Proving the ground-state spin of a seven-site piece of the triangular lattice as the repulsion varies

The sites, with one orbital each, lie on a triangular grid:

 1       2
   3   4   5   6
         7

The eight nearest-neighbour bonds are 3–4–5–6, 1–3, 2–4, 2–5, 4–7 and 5–7. The Hamiltonian is H = −t Σ hᵢⱼ + U Σ nᵢ↑nᵢ↓, where hᵢⱼ = Σσ (c†ᵢσ cⱼσ + h.c.) hops along a bond. Here t = 1, so energies are in units of t.

E(S) is the finite model's lowest energy with six electrons and total spin S. Which spin is lowest at each point of 0.25 ≤ U ≤ 1.5?

Lower bounds are rounded down, intervals where the spin is proved are rounded inwards, and those that contain a crossing outwards. Percentages come from the printed intervals.

The one-electron levels are −2.807, −1.122, −0.298, 0, 0.678, 1.691 and 1.858, so six free electrons close a shell below a gap of 0.298. Values on a grid prove nothing in between, but each E is a minimum of functions linear in U, and so is concave. It therefore lies above the chord through any two lower bounds, between their points, and below the straight line ⟨H(U)⟩ of any one trial state, whose slope is that state's number of doubly occupied sites. The lower bounds below come from verified Cholesky factorizations (the numbers of multiplets are 490 for S = 0 and 588 for S = 1; 0.5 s in all), and the lines from the lowest state at each point, rounded upwards.

U | E(0) ≥ | line above E(0) | E(1) ≥ | line above E(1) | other spins ≥
0.25 | −8.0912 | −8.4459 + 1.4191U | −7.9034 | −8.1501 + 0.9872U | −6.2061
0.7 | −7.4810 | −8.3858 + 1.2927U | −7.4797 | −8.1072 + 0.8965U | −5.9510
0.705 | −7.4745 | −8.3848 + 1.2913U | −7.4753 | −8.1065 + 0.8955U | −5.9483
1 | −7.1600 | −8.033 + 0.8732U | −7.2196 | −8.0575 + 0.8381U | −5.7920
1.5 | −6.7508 | −7.899 + 0.7656U | −6.8239 | −7.9425 + 0.7458U | −5.5464

The lines above E(1) from U = 1 and 1.5 meet at U ≈ 1.24594, at a height of −7.0133. The nearest rival chord, under E(0), is at −6.9587 there and clears both ends too, so S = 1 on that whole interval. Between U = 0.25 and 0.7, the chord under E(1) minus the line −8.4459 + 1.4191U above E(0) goes from 0.187725 to −0.02717, which gives S = 0 from 0.25 up to 0.643. Between U = 1 and 0.705, the chord under E(0) minus the line −8.0575 + 0.8381U above E(1) goes from 0.0594 to −0.0078605, which gives S = 1 from 1 down to 0.740. The points were chosen one at a time, each near the middle of a long stretch that was still open. Using every interval's chords and the lines from its two ends, they decide this much:

point added | proved | share of the range left open
0.25 and 1.5 | S = 0 on (0.25, 0.58); S = 1 on (1.28, 1.5) | 56%
1 | S = 0 on (0.25, 0.61); S = 1 on (0.86, 1.5) | 20%
0.7 | S = 0 on (0.25, 0.7028); S = 1 on (0.7078, 1.5) | 0.40%
0.705 | S = 0 on (0.25, 0.70293); S = 1 on (0.70334, 1.5) | 0.033%

The singlet and the triplet cross somewhere in 0.70293 ≤ U ≤ 0.70334. At U = 0.705 their lines' slopes are 1.2913 and 0.8955, so raising U favours the triplet.